Raising a lower bound a few operators at a time: 10 electrons in 7 orbitals of hypofluorous acid with its F–O–H angle at 155°

Hypofluorous acid (FHO, SMILES OF), with its F–O–H angle set to 155°. Bond lengths in Å: O–F 1.38; O–H 0.97. We keep 10 electrons in 7 atom-centred combinations of RHF/cc-pVDZ orbitals, and freeze the other 8. They are 1 = sp(O→H), 2 = s(H), 3 = sp(O→F), 4 = sp(F→O), 5 = sp(O), 6 = p(F), 7 = p(O).

Let a_p and b_p remove an up and a down electron from orbital p, and E_pq = a_p†a_q + b_p†b_q. Then H = Σ h_pq E_pq + ½ Σ (pq|rs) (E_pq E_rs − δ_qr E_ps) is defined by these rounded integrals, with h_pq = h_qp and (pq|rs) = (qp|rs) = (rs|pq). Any others are set to zero. That can drop small repulsion integrals. With that and the rounding, this H is only a model of the active space. Energies are in millihartree.
h11 = −6379, h22 = −3684, h33 = −6324, h44 = −5331, h55 = −5916, h66 = −4843, h77 = −5769, h12 = −426, h13 = −99, h14 = −105, h15 = −236, h23 = −84, h24 = −11, h25 = −208, h34 = −340, h35 = −240, h45 = −115, h67 = −57
(11|11) = 1069, (11|22) = 534, (11|33) = 811, (11|44) = 372, (11|55) = 703, (11|66) = 325, (11|77) = 793, (22|22) = 752, (22|33) = 413, (22|44) = 240, (22|55) = 407, (22|66) = 221, (22|77) = 429, (33|33) = 970, (33|44) = 511, (33|55) = 759, (33|66) = 423, (33|77) = 762, (44|44) = 1050, (44|55) = 391, (44|66) = 873, (44|77) = 393, (55|55) = 901, (55|66) = 342, (55|77) = 721, (66|66) = 932, (66|77) = 346, (77|77) = 786
(12|12) = 14, (13|13) = 90, (14|14) = 3, (15|15) = 45, (17|17) = 112, (23|23) = 16, (25|25) = 11, (27|27) = 9, (34|34) = 13, (35|35) = 73, (36|36) = 2, (37|37) = 55, (45|45) = 3, (46|46) = 61, (47|47) = 2, (57|57) = 75, (67|67) = 2
(11|12) = 3, (11|13) = −44, (11|14) = 23, (11|15) = −12, (11|23) = 16, (11|24) = −4, (11|25) = −4, (11|34) = −11, (11|35) = −48, (11|45) = 12, (11|67) = −8, (22|12) = 20, (22|13) = −49, (22|14) = 12, (22|15) = 10, (22|23) = −43, (22|24) = −5, (22|25) = −35, (22|34) = −5, (22|35) = −33, (22|45) = 8, (22|67) = −5, (33|12) = −7, (33|13) = 30, (33|14) = 13, (33|23) = 57, (33|24) = −4, (33|25) = 26, (33|34) = 13, (33|35) = 54, (33|45) = 8, (33|67) = 3, (44|12) = 2, (44|13) = 39, (44|14) = −23, (44|15) = −13, (44|23) = 34, (44|24) = −19, (44|25) = 17, (44|34) = −4, (44|35) = 50, (44|45) = −23, (44|67) = −2, (55|12) = −10, (55|13) = −57, (55|14) = 15, (55|15) = 50, (55|23) = 37, (55|24) = −3, (55|25) = 32, (55|34) = −6, (55|35) = 25, (55|45) = 14, (55|67) = −3, (66|12) = 2, (66|13) = 29, (66|14) = −21, (66|15) = −10, (66|23) = 26, (66|24) = −13, (66|25) = 14, (66|34) = −13, (66|35) = 38, (66|45) = −20, (66|67) = −8, (77|12) = −3, (77|13) = −11, (77|14) = 14, (77|15) = 26, (77|23) = 30, (77|24) = −3, (77|25) = 15, (77|34) = −2, (77|35) = 14, (77|45) = 9, (77|67) = −3
(12|15) = −3, (12|23) = −7, (12|25) = −3, (12|35) = −3, (13|14) = −8, (13|15) = −41, (13|23) = 10, (13|34) = 12, (13|35) = 22, (13|45) = −6, (13|67) = 4, (14|15) = 4, (14|35) = −5, (15|23) = −3, (15|25) = 2, (15|34) = −6, (15|35) = −18, (15|45) = 4, (15|67) = −2, (16|17) = −4, (16|46) = −2, (16|57) = −2, (17|27) = 9, (17|36) = 5, (17|37) = 28, (17|46) = 6, (17|47) = 3, (17|57) = 50, (23|25) = 5, (23|34) = 3, (23|35) = 18, (25|35) = 12, (26|46) = −3, (27|37) = 5, (27|46) = 2, (27|57) = 7, (34|35) = 8, (34|45) = 2, (34|67) = 4, (35|45) = −3, (35|67) = 4, (36|37) = 5, (36|47) = 2, (36|57) = 5, (37|46) = 10, (37|57) = 22, (46|47) = 3, (46|56) = −2, (46|57) = 6, (47|57) = 2

E₀ is the lowest energy of this finite-basis H for 10 electrons with total spin 0. ⟨H⟩ is linear in the moments γ_pq = ⟨E_pq⟩ and Γ(pq|rs) = ⟨E_pq E_rs⟩ − δ_qr γ_ps, the spin-free one- and two-electron reduced density matrices (RDMs). As H is real, we can take the state to be real, with γ_pq = γ_qp and Γ(pq|rs) = Γ(rs|pq) = Γ(qp|sr). Minimizing ⟨H⟩ over all values of the moments that meet a chosen set of necessary conditions is a semidefinite program, and gives a lower bound (the variational 2-RDM method, or bootstrap).

Our operators are the excitations E_pq, the triplet excitations M_pq = √6 b_p†a_q, the singlet pairs S_pq = b_q a_p + b_p a_q, the triplet pairs T_pq = √6 a_q a_p, the hole pairs S† and T†, and c_p = √2 a_p and c†. The square roots only clear fractions. Averaging a state over all directions of its spin leaves γ and Γ unchanged, so we always do so, for trial states too. Then γ and Γ determine the averages of our operators' products. Normal ordering gives
⟨E_pq†E_rs⟩ = δ_pr γ_qs + Γ(qp|rs)

The N-representability conditions that we impose are:
- Sum rules, two for the number of electrons and one for the total spin: Σ γ_pp = 10, Σ_r Γ(pq|rr) = 9γ_pq and Σ_r Γ(pr|rq) = −3γ_pq.
- Box bounds: 0 ≤ γ_pp ≤ 2, 0 ≤ Γ(pp|qq) ≤ 4, and any other γ is within ±1 and Γ within ±2.
- ⟨A†A⟩ ≥ 0 for each single operator A above.
- The square O†O has ⟨O†O⟩ ≥ 0 for every real combination O of the operators in a chosen basis, so that their moment matrix ⟨A†B⟩ is positive semidefinite. It has a block for each type of operator, and the constant 1 counts as type E. Complete blocks give the P (S, T), Q (S†, T†) and G (E, M) conditions.

This H is small enough to diagonalize, so we do that first. To make a trial state, we take the main kets of the exact lowest state, and optimize and round their amplitudes. This trial state, which we don't normalize, gives an upper bound. In its kets, pq creates the singlet pair a_p†b_q† + a_q†b_p†, and pp creates a_p†b_p†.
ψ = 100|11 34 55 66 77⟩ + 82|11 44 55 66 77⟩ + 71|12 34 55 66 77⟩ + 63|11 33 55 66 77⟩ + 53|12 44 55 66 77⟩ + 48|12 33 55 66 77⟩ + 33|22 34 55 66 77⟩ − 28|11 24 55 66 77⟩ + 25|22 33 55 66 77⟩ + 23|22 44 55 66 77⟩ − 17|11 23 55 66 77⟩ + 12|14 22 55 66 77⟩ − 9|11 33 45 66 77⟩ − 9|13 44 55 66 77⟩ + 8|11 23 45 66 77⟩ + 8|13 22 55 66 77⟩ + 8|14 33 55 66 77⟩ − 7|12 33 45 66 77⟩ − 6|11 33 44 66 77⟩ − 5|11 33 44 55 66⟩ − 4|12 33 44 66 77⟩ − 4|23 44 55 66 77⟩ − 3|11 25 33 66 77⟩ − 3|11 25 44 66 77⟩ − 3|11 33 44 55 77⟩ − 3|12 33 44 55 66⟩ + 3|13 24 55 66 77⟩ − 3|15 24 33 66 77⟩ + 3|24 33 55 66 77⟩ − 2|11 22 34 55 66⟩ − 2|11 22 34 66 77⟩ + 2|11 23 44 55 66⟩ + 2|11 24 35 66 77⟩ − 2|11 33 44 55 67⟩ − 2|12 33 44 55 77⟩ + 2|14 22 35 66 77⟩ + 2|15 23 44 66 77⟩ − 2|22 33 45 66 77⟩ − |12 33 44 55 67⟩
Its energy is U ≈ −32767.978, and its correlation energy, counted from the determinant of its most occupied natural orbitals, is 63. The orbitals hold 1.45, 0.59, 0.93, 1.05, 1.99, 2.00 and 2.00 electrons, each rounded separately. By the gap we mean U minus the lower bound, and by a gain or loss a rise or fall of the lower bound. We also solve with complete blocks beforehand, and use that bound and E₀ to judge our progress and decide when to stop.

We start from 98 operators, and add 7 by a quick search that, after each solve, takes the candidate with the highest estimated gain per operator. That gives this basis:
Complete blocks: M, S†, T†
Block E: E11, E12, E15, E21, E22, E33, E43
The bound is then −32791.26.

At each step we look for single operators or small groups that would rule out the current minimizer, and shortlist them, mainly by cheap estimates that use ψ. We try each candidate by solving again, and keep the one that raises the bound most per operator. Those that we show or work through are picked afterwards: the winner, and a sample that favours large gains and violations. Choices are made before rounding, and ties or very near ties are broken arbitrarily. Gains, losses and computed bounds follow from the rounded gaps, so a very small gain or loss shows as zero. Moments, matrix entries, weights and other diagnostics are each rounded from unrounded values, so they can disagree in the last digits, or show as zero when small. Numbers are computed in floating point unless they are called proved. Proved bounds are rounded outwards, and the windows between them come from the printed numbers, as do percentages. By the minimizer we mean the optimal moments, taken near their analytic centre if they aren't unique.

In tables, O combines the new operators, and perhaps some already in the basis, so that its square has a negative average at the minimizer.

Steps 1 and 2, showing only what we keep:
step | gap | add | O | ⟨O†O⟩ | in ψ | gain
1 | 23.28 | E13, E44, E66 | E44 − 0.8 E11 − 0.7 E22 − 0.6 E43 + 0.6 E66 + 0.3 E13 | −0.10 | 0.084 | 4.68
2 | 18.60 | E32 | E22 − 0.9 E33 − 0.9 E44 + 0.8 E11 − 0.6 E13 − 0.4 E32 | −0.021 | 0.029 | 2.31

The dual solution is a certificate: it writes ⟨H⟩ as the bound plus nonnegative terms, such as weighted squares. A term's slack is its value in ψ, so the slacks add up to the gap and show where the bound, or ψ, falls short. In a tight certificate, an operator's square can therefore have a large weight only if the operator nearly annihilates ψ. A certificate's split into squares isn't unique, so squares that we quote in different places can come from different splits. If a square averages to −v at the minimizer, forcing it up to zero should raise the bound by about kv²/2, where k is its stiffness. A new operator often gains more than that, since it allows other squares too. One extra solve gives the stiffness of every square: 1/k = gᵀ(∇²Φ)⁻¹g, where g is the gradient of that average with respect to the independent moments, and Φ = −μ Σ log det is the interior-point solver's barrier, summed over the blocks and scalar inequalities, at the central path's point with μ = gap/200.

Step 3. The gap is 16.29. We try 25 candidates, and show 9.
Terms with most slack, taking at most one from each block: the square of E12 + 0.96 E22 − 0.72 E11 − 0.43 E21 + … with weight 154 has 2.4; the square of M34 − 0.66 M32 − 0.54 M24 + 0.42 M22 + … with weight 31 has 2.2.
The off-diagonal moments that lower the minimizer's energy most, relative to ψ, are γ25 = −0.024 (−0.035 in ψ; coefficient −416 in ⟨H⟩, counting every term with this moment), γ13 = 0.058 (0.041 in ψ; coefficient −198 in ⟨H⟩) and Γ(13|55) = 0.108 (0.080 in ψ; coefficient −114 in ⟨H⟩).
add | lowest eigenvector of the enlarged matrix | eigenvalue −v | eigenvector's square in ψ | k | kv²/2 | gain
E14 | 0.6 E22 − 0.4 E13 + 0.4 E11 + 0.2 E14 + … | −0.0016 | 0.0053 | 47000 | 0.06 | 0.24
E31, E34, E52 | 0.5 E44 + 0.4 E52 − 0.4 E33 − 0.4 E11 + … | −0.022 | 0.0057 | 7600 | 1.8 | 4.64
E34 | 0.5 E44 − 0.5 E11 − 0.4 E33 + 0.3 E34 + … | −0.013 | 0.0055 | 12000 | 1.0 | 1.49
E34, E52 | 0.5 E52 + 0.5 E44 − 0.4 E11 − 0.3 E43 + … | −0.020 | 0.0045 | 6800 | 1.4 | 2.85
E35 | 0.7 E22 + 0.5 E12 − 0.2 E21 − 0.03 E35 + … | −0.00087 | 0.0067 | 93000 | 0.04 | 0.12
E52 | 0.7 E52 + 0.3 E44 − 0.3 E11 + 0.3 E12 + … | −0.012 | 0.0089 | 7200 | 0.52 | 1.17
E52, E54 | 0.7 E52 − 0.4 E54 − 0.4 E22 + 0.3 E44 + … | −0.018 | 0.0066 | 5700 | 0.92 | 1.82
E53 | 0.6 E22 − 0.6 E53 + 0.5 E12 − 0.2 E33 + … | −0.012 | 0.0048 | 12000 | 0.86 | 1.39
E54 | 0.6 E22 + 0.5 E12 + 0.5 E54 − 0.2 E21 + … | −0.0077 | 0.0052 | 9300 | 0.28 | 0.66
We keep E31, E34 and E52. The operator E34 − 1.1 E33 takes an electron from the antibonding combination of sp(F→O) and sp(O→F), φ4 − 1.1φ3 (where φ_p is orbital p), which holds only 0.07 electrons. So its square averages to only 0.20 in ψ, against 1.7 for E34 alone. The new certificate has E34 in the square of E44 − 0.73 E33 − 0.67 E43 + 0.51 E34 + …, with weight 113.

Step 4. The gap is 11.65. We try 19 candidates, and show 10.
Off the diagonal, the energy is lowered most by γ25 = −0.029 (−0.035 in ψ; coefficient −416 in ⟨H⟩), Γ(13|13) = −0.031 (−0.005 in ψ; coefficient 90 in ⟨H⟩) and γ13 = 0.050 (0.041 in ψ; coefficient −198 in ⟨H⟩).
add | eigenvector | −v | in ψ | k | kv²/2 | gain
1 | 0.4 E44 + 0.3 E12 − 0.3 E33 − 0.6 + … | −0.0020 | 0.0018 | 280000 | 0.56 | 0.93
E14 | 0.6 E52 − 0.4 E22 + 0.4 E13 − 0.2 E14 + … | −0.0013 | 0.0034 | 31000 | 0.03 | 0.12
E24 | 0.5 E11 − 0.5 E13 − 0.5 E52 − 0.1 E24 + … | −0.0015 | 0.0025 | 42000 | 0.05 | 0.16
E35 | 0.5 E44 + 0.4 E52 − 0.4 E33 + 0.07 E35 + … | −0.0045 | 0.0028 | 27000 | 0.27 | 0.98
E42 | 0.5 E22 − 0.4 E33 + 0.4 E11 + 0.3 E42 + … | −0.0016 | 0.0038 | 24000 | 0.03 | 0.08
E45 | 0.5 E44 − 0.4 E22 − 0.4 E43 − 0.08 E45 + … | −0.0053 | 0.0034 | 26000 | 0.37 | 1.09
E53 | 0.6 E53 − 0.5 E12 − 0.5 E22 + 0.3 E11 + … | −0.010 | 0.0026 | 10000 | 0.50 | 1.08
E54 | 0.6 E54 + 0.5 E22 + 0.4 E12 − 0.3 E52 + … | −0.010 | 0.0044 | 13000 | 0.65 | 0.89
E76 | 0.5 E44 − 0.4 E33 − 0.4 E43 − 0.3 E76 + … | −0.00087 | 0.0032 | 43000 | 0.02 | 0.12
E77 | 0.4 E12 + 0.4 E44 − 0.4 E11 − 0.3 E77 + … | −0.0046 | 0.0031 | 13000 | 0.14 | 0.71
We keep E45, which moves an electron from sp(O) to sp(F→O).

Step 5. The gap is 10.56. We try 17 candidates, and show 6.
Terms with most slack: the square of S12† + 0.98 S11† + 0.69 S77† + 0.54 S66† + … with weight 58 has 1.9; the square of M33 + M32 + 0.93 M52 + 0.86 M44 + … with weight 14 has 1.5.
add | eigenvector | −v | in ψ | k | kv²/2 | gain
1 | 0.4 E44 + 0.3 E12 − 0.3 E11 − 0.6 + … | −0.0019 | 0.0012 | 310000 | 0.56 | 0.95
E14 | 0.5 E52 + 0.5 E33 + 0.4 E13 − 0.2 E14 + … | −0.0019 | 0.0028 | 22000 | 0.04 | 0.14
E24 | 0.5 E13 + 0.4 E52 − 0.4 E11 + 0.2 E24 + … | −0.0018 | 0.0020 | 29000 | 0.05 | 0.14
E53 | 0.6 E53 − 0.5 E22 − 0.5 E12 + 0.3 E11 + … | −0.0080 | 0.0024 | 11000 | 0.35 | 0.76
E54 | 0.6 E54 + 0.5 E22 + 0.4 E12 − 0.3 E52 + … | −0.0083 | 0.0038 | 15000 | 0.52 | 0.72
E77 | 0.4 E12 + 0.4 E44 − 0.4 E11 − 0.3 E77 + … | −0.0043 | 0.0024 | 14000 | 0.13 | 0.71
We keep the constant.

Step 6. The gap is 9.61. We try 15 candidates, and show 7.
add | eigenvector | −v | in ψ | k | kv²/2 | gain
E14 | 0.5 E33 + 0.4 E13 + 0.4 E52 − 0.2 E14 + … | −0.0024 | 0.0027 | 25000 | 0.07 | 0.19
E25 | 0.7 E22 − 0.4 E44 + 0.3 E12 − 0.08 E25 + … | −0.00043 | 0.0020 | 290000 | 0.03 | 0.11
E42 | 0.5 E11 + 0.4 E22 − 0.3 E44 + 0.3 E42 + … | −0.0018 | 0.0033 | 22000 | 0.04 | 0.10
E51 | 0.5 E51 − 0.5 E22 + 0.4 E32 + 0.4 E33 + … | −0.0028 | 0.0038 | 21000 | 0.08 | 0.22
E53 | 0.6 E53 − 0.5 E12 − 0.4 E22 + 0.3 E11 + … | −0.010 | 0.0023 | 12000 | 0.60 | 1.00
E54 | 0.5 E54 + 0.5 E22 + 0.5 E12 − 0.3 E11 + … | −0.0064 | 0.0035 | 11000 | 0.23 | 0.54
E67 | 0.6 E22 + 0.3 E67 + 0.3 E12 − 0.3 E44 + … | −0.00055 | 0.0026 | 39000 | 0.01 | 0.06
We keep E53, which moves an electron from sp(O→F) to sp(O). Since E53 puts an electron into the nearly full sp(O), it nearly annihilates ψ, and its square averages to only 0.0082 there. The new certificate has E53 in the square of E22 + 0.62 E12 − 0.27 E53 − 0.16 E52 − 0.77 + …, with weight 264, and its cross terms with E53 supply 22 of the coefficient 24 of Γ(25|53) in ⟨H⟩.

Step 7. The gap is 8.61. We try 18 candidates, and show 8.
Off the diagonal, the energy is lowered most by γ25 = −0.028 (−0.035 in ψ; coefficient −416 in ⟨H⟩), Γ(13|13) = −0.032 (−0.005 in ψ; coefficient 90 in ⟨H⟩) and γ35 = 0.057 (0.052 in ψ; coefficient −480 in ⟨H⟩).
add | eigenvector | −v | in ψ | k | kv²/2 | gain
E23 | 0.5 E12 + 0.4 E22 + 0.4 E52 + 0.2 E23 + … | −0.00060 | 0.0017 | 130000 | 0.02 | 0.06
E24 | 0.5 E13 + 0.4 E33 + 0.3 E52 + 0.2 E24 + … | −0.0024 | 0.0025 | 24000 | 0.07 | 0.15
E25 | 0.7 E22 − 0.4 E44 + 0.2 E12 − 0.1 E25 + … | −0.00068 | 0.0023 | 240000 | 0.06 | 0.17
E41 | 0.6 E22 − 0.3 E32 + 0.3 E31 + 0.2 E41 + … | −0.0020 | 0.0034 | 62000 | 0.12 | 0.28
E42 | 0.5 E22 + 0.4 E42 + 0.4 E11 − 0.3 E44 + … | −0.0022 | 0.0048 | 19000 | 0.05 | 0.12
E42, E51 | 0.5 E22 + 0.4 E42 − 0.3 E51 − 0.3 E44 + … | −0.0033 | 0.0053 | 13000 | 0.07 | 0.21
E51 | 0.6 E22 − 0.4 E44 + 0.4 E12 − 0.3 E51 + … | −0.00068 | 0.0017 | 61000 | 0.01 | 0.05
E54 | 0.5 E22 + 0.5 E54 + 0.5 E12 − 0.2 E32 + … | −0.0034 | 0.0024 | 15000 | 0.09 | 0.28
We keep E41, which moves an electron from sp(O→H) to sp(F→O). The operator E41 + 0.9 E31 puts an electron into the bonding combination of sp(F→O) and sp(O→F), φ4 + 0.9φ3, which already holds 1.91 electrons. So its square averages to only 0.16 in ψ, against 0.71 for E41 alone.

Step 8. The gap is 8.33. We try 18 candidates, and show 9.
add | eigenvector | −v | in ψ | k | kv²/2 | gain
E14 | 0.6 E52 + 0.4 E13 − 0.4 E44 − 0.3 E14 + … | −0.0033 | 0.0041 | 23000 | 0.13 | 0.25
E14, E24, E42 | 0.5 E13 − 0.5 E42 − 0.3 E11 + 0.3 E24 + … | −0.0056 | 0.0049 | 12000 | 0.19 | 0.64
E23 | 0.5 E13 + 0.4 E12 − 0.4 E11 + 0.2 E23 + … | −0.00061 | 0.0019 | 130000 | 0.02 | 0.08
E24 | 0.5 E13 + 0.4 E33 + 0.4 E52 + 0.2 E24 + … | −0.0029 | 0.0029 | 26000 | 0.11 | 0.23
E25 | 0.6 E22 − 0.4 E44 + 0.3 E11 − 0.08 E25 + … | −0.00037 | 0.0019 | 270000 | 0.02 | 0.09
E42 | 0.5 E42 + 0.4 E22 − 0.4 E44 + 0.4 E11 + … | −0.0026 | 0.0042 | 12000 | 0.04 | 0.13
E42, E51 | 0.5 E42 − 0.4 E51 + 0.4 E53 − 0.3 E44 + … | −0.0043 | 0.0038 | 11000 | 0.10 | 0.28
E51 | 0.6 E52 + 0.4 E33 − 0.3 E51 − 0.3 E22 + … | −0.00067 | 0.0024 | 45000 | 0.01 | 0.06
E54 | 0.5 E22 + 0.5 E54 + 0.5 E12 − 0.2 E32 + … | −0.0036 | 0.0023 | 16000 | 0.10 | 0.35
We keep E54, which moves an electron from sp(F→O) to sp(O). Since E54 puts an electron into the nearly full sp(O), it nearly annihilates ψ, and its square averages to only 0.017 there.

Step 9. The gap is 7.98. We try 14 candidates, and show 7.
The minimizer has Γ(27|72) = −0.601 (−0.591 in ψ; coefficient 9 in ⟨H⟩) and Γ(17|72) = −0.857 (−0.861 in ψ; coefficient 18 in ⟨H⟩). For A = E72, B = E71 and C = E27,
⟨A†A⟩ = γ22 + Γ(27|72) = 0.00328
⟨A†B⟩ = γ12 + Γ(17|72) = 0.00266, ⟨B†B⟩ = γ11 + Γ(17|71) = 0.0083
⟨A†C⟩ = Γ(27|27) = −0.0469, ⟨B†C⟩ = Γ(17|27) = 0.0364, ⟨C†C⟩ = γ77 + Γ(27|72) = 1.39
So O = A − 0.5B + 0.05C has ⟨O†O⟩ = −0.00034, against 0.0024 in ψ.
Adding E27, E71 and E72 would give the enlarged matrix the lowest eigenvalue −0.00028, whose eigenvector's square has stiffness 8400, which suggests a gain of less than 0.01. They gain 0.00.
Other candidates:
add | eigenvector | −v | in ψ | k | kv²/2 | gain
E14 | 0.4 E13 + 0.4 E52 + 0.4 E33 − 0.3 E14 + … | −0.0032 | 0.0026 | 31000 | 0.16 | 0.31
E23 | 0.5 E12 + 0.5 E13 − 0.4 E11 + 0.2 E23 + … | −0.00072 | 0.0016 | 140000 | 0.04 | 0.10
E24 | 0.6 E13 + 0.4 E33 − 0.3 E11 + 0.2 E24 + … | −0.0033 | 0.0025 | 25000 | 0.14 | 0.27
E42 | 0.5 E42 − 0.5 E44 + 0.3 E22 + 0.3 E43 + … | −0.0017 | 0.0023 | 23000 | 0.03 | 0.08
E51 | 0.4 E52 − 0.4 E51 + 0.4 E33 − 0.4 E11 + … | −0.00065 | 0.0023 | 46000 | 0.01 | 0.03
E77 | 0.7 E12 + 0.5 E22 − 0.4 E11 − 0.1 E77 + … | −0.00015 | 0.0013 | 290000 | <0.01 | 0.01
We keep E14, which moves an electron from sp(F→O) to sp(O→H). The operator E14 − 1.1 E13 takes an electron from the antibonding combination of sp(F→O) and sp(O→F), φ4 − 1.1φ3, which holds only 0.07 electrons. So its square averages to only 0.062 in ψ, against 0.32 for E14 alone.

Step 10. The gap is 7.67. We try 16 candidates.
Slack in each block or other part of the certificate, leaving out any that rounds to zero: E 1.9, M 2.6, S† 2.5, T† 0.7.
As a check, we then solve for each operator not yet in block E, with these gains: E16 → 0.00; E17 → 0.00; E23 → 0.20; E24 → 0.07; E25 → 0.08; E26 → 0.00; E27 → 0.00; E35 → 0.00; E36 → 0.00; E37 → 0.00; E42 → 0.08; E46 → 0.00; E47 → 0.00; E51 → 0.02; E55 → 0.04; E56 → 0.00; E57 → 0.00; E61 → 0.00; E62 → 0.00; E63 → 0.00; E64 → 0.00; E65 → 0.00; E67 → 0.12; E71 → 0.00; E72 → 0.00; E73 → 0.00; E74 → 0.00; E75 → 0.00; E76 → 0.00; E77 → 0.04.
The best of these is also the best of our candidates. We keep E23, which moves an electron from sp(O→F) to s(H). The operator E23 + 1.6 E13 puts an electron into the bonding combination of s(H) and sp(O→H), φ2 + 1.6φ1, which already holds 1.98 electrons. So its square averages to only 0.058 in ψ, against 0.69 for E23 alone.

Step 11. The gap is 7.47. We try 15 candidates, and show 10.
Terms with most slack: the square of S11† + 0.85 S77† + 0.84 S12† + 0.57 S55† + … with weight 53 has 1.5; the square of E22 + 0.53 E12 − 0.35 E32 − 0.34 E44 + … with weight 268 has 0.9.
The minimizer has Γ(27|72) = −0.601 (−0.591 in ψ; coefficient 9 in ⟨H⟩) and Γ(17|72) = −0.857 (−0.861 in ψ; coefficient 18 in ⟨H⟩). For A = E72, B = E71 and C = E27,
⟨A†A⟩ = γ22 + Γ(27|72) = 0.00292
⟨A†B⟩ = γ12 + Γ(17|72) = 0.00274, ⟨B†B⟩ = γ11 + Γ(17|71) = 0.0087
⟨A†C⟩ = Γ(27|27) = −0.0465, ⟨B†C⟩ = Γ(17|27) = 0.036, ⟨C†C⟩ = γ77 + Γ(27|72) = 1.39
So O = A − 0.5B + 0.05C has ⟨O†O⟩ = −0.00062, against 0.0024 in ψ.
Adding E27, E71 and E72 would give eigenvalue −0.00051 and stiffness 9100, so we expect less than 0.01. They gain 0.01.
Other candidates:
add | eigenvector | −v | in ψ | k | kv²/2 | gain
E24, E42 | 0.5 E42 + 0.4 E53 + 0.3 E22 − 0.3 E24 + … | −0.0048 | 0.0037 | 16000 | 0.18 | 0.34
E24, E42, E51 | 0.5 E53 + 0.4 E42 − 0.4 E51 − 0.3 E24 + … | −0.0060 | 0.0037 | 12000 | 0.22 | 0.45
E24, E51 | 0.5 E14 − 0.5 E53 + 0.4 E51 + 0.4 E24 + … | −0.0035 | 0.0038 | 14000 | 0.09 | 0.19
E25 | 0.4 E22 − 0.4 E53 − 0.4 E44 − 0.1 E25 + … | −0.00061 | 0.0039 | 77000 | 0.01 | 0.10
E42 | 0.5 E42 + 0.4 E53 + 0.4 E22 − 0.4 E13 + … | −0.0028 | 0.0034 | 16000 | 0.06 | 0.11
E51 | 0.7 E53 − 0.5 E51 + 0.3 E13 − 0.2 E11 + … | −0.0010 | 0.0017 | 43000 | 0.02 | 0.06
E67 | 0.6 E22 + 0.4 E12 + 0.4 E67 − 0.3 E44 + … | −0.00085 | 0.0015 | 39000 | 0.01 | 0.13
E76 | 0.5 E52 + 0.4 E31 + 0.4 E13 − 0.2 E76 + … | −0.00012 | 0.0062 | 28000 | <0.01 | 0.01
E77 | 0.6 E12 + 0.5 E22 − 0.3 E11 − 0.2 E77 + … | −0.00043 | 0.0014 | 160000 | 0.01 | 0.07
We keep E24 and E42. The operator E24 + 1.6 E14 puts an electron into the bonding combination of s(H) and sp(O→H), φ2 + 1.6φ1, which already holds 1.98 electrons. So its square averages to only 0.057 in ψ, against 0.77 for E24 alone. The new certificate has E24 in the square of E11 − 0.92 E14 + 0.87 E22 − 0.73 E24 + …, with weight 22.

Step 12. The gap is 7.13. We try 13 candidates, and show 6.
Gains from some candidates: E25 → 0.10; E25, E35 and E51 → 0.37; E51 → 0.11; E67 → 0.12; E76 → 0.01; E77 → 0.04.
A larger group can help where its members can't. So when progress is slow, we may also add many of a block's operators at once, and repeatedly drop those that the certificate needs least. Of the groups along the way that are small enough for one step (never over 14) and keep over 15% of the gain that the pruning starts with, we take the one that gains most per operator. Blocks that are hardly violated or lack fewer than four operators are left out. A dash means that the operators added gain too little to be worth pruning, or that pruning left no such group.
block | lowest eigenvalue if complete | missing operators | gain from all | group left by pruning | its gain | per operator
E | −0.0054 | 27 | 0.67 | E25, E51, E55, E67, E77 | 0.41 | 0.082
S | −0.041 | 28 | 1.22 | S11, S12, S13, S22, S23, S25, S33, S34, S44, S45, S55, S67, S77 | 1.12 | 0.086
We keep E25, E35 and E51.

Step 13. The gap is 6.76. We try 8 candidates, and show 3.
add | eigenvector | −v | in ψ | k | kv²/2 | gain
E67 | 0.4 E22 − 0.4 E44 + 0.4 E67 − 0.3 E52 + … | −0.00052 | 0.0016 | 71000 | 0.01 | 0.11
E67, E77 | 0.5 E44 − 0.5 E67 − 0.3 E22 + 0.2 E13 + … | −0.00081 | 0.0012 | 50000 | 0.02 | 0.14
E77 | 0.4 E12 − 0.4 E52 − 0.4 E11 − 0.1 E77 + … | −0.00011 | 0.0032 | 68000 | <0.01 | 0.01
We keep E67, which moves an electron from p(O) to p(F). The new certificate has E67 in the square of E44 − 0.43 E43 − 0.21 E67 − 1.11 + …, with weight 265.

Step 14. The gap is 6.65. We try 8 candidates, and show 4.
Gains from some candidates: E17, E71 and E72 → 0.00; E55 → 0.03; E76 → 0.01; E77 → 0.03.
We again try pruning whole blocks.
block | lowest eigenvalue if complete | missing operators | gain from all | group left by pruning | its gain | per operator
E | −0.0047 | 23 | 0.19 | E55, E77 | 0.03 | 0.015
S | −0.042 | 28 | 1.16 | S11, S12, S13, S22, S23, S25, S33, S34, S55, S77 | 0.83 | 0.083
We keep S11, S12, S13, S22, S23, S25, S33, S34, S55 and S77.

With 30 operators added, the bound is −32773.80 and the gap is 5.82. We stop here, because little is left to gain in this way.

To judge what completing one block would gain, we can add up kv²/2 over the negative eigenvectors that it would have at the last minimizer:
block | lowest eigenvalue | Σ kv²/2 | gain
E | −0.0044 | 0.08 | 0.18
S | −0.019 | 0.13 | 0.33
T | 0.0081 | 0 | 0.00
Completing every block, which gives all of P, Q and G, would leave a gap of 5.34. Adding the T1 and T2 conditions as well, ⟨O†O + OO†⟩ ≥ 0 for every cubic O, would leave 2.242.

The sum-of-squares certificate for the conditions that we chose, rounded to rational numbers and verified in exact arithmetic, proves E₀ ≥ −32773.80. These are some of its main squares:
weight | operator | slack
346 | E44 + 0.47 E66 − 0.46 E43 − 1.52 + … | 0.6
268 | E22 + 0.77 E12 − 0.31 E32 − 0.81 + … | 0.7
79 | S11† + 0.65 S12† − 0.27 S23† + 0.24 S33† + … | 0.4
46 | S13† + 0.67 S35† + 0.58 S23† + 0.42 S33† + … | 0.1
38 | S12 − 0.94 S22 − 0.39 S11 − 0.38 S23 + … | 0.3
28 | M33 − 0.92 M34 + 0.67 M43 + 0.53 M22 + … | 0.2

With the trial state, we have proved −32773.80 ≤ E₀ ≤ −32767.97, a window of 5.83, or 9.3% of ψ's correlation energy. Our earlier diagonalization gave E₀ ≈ −32770.19, so the lower bound is off by 3.61 and the upper by 2.22.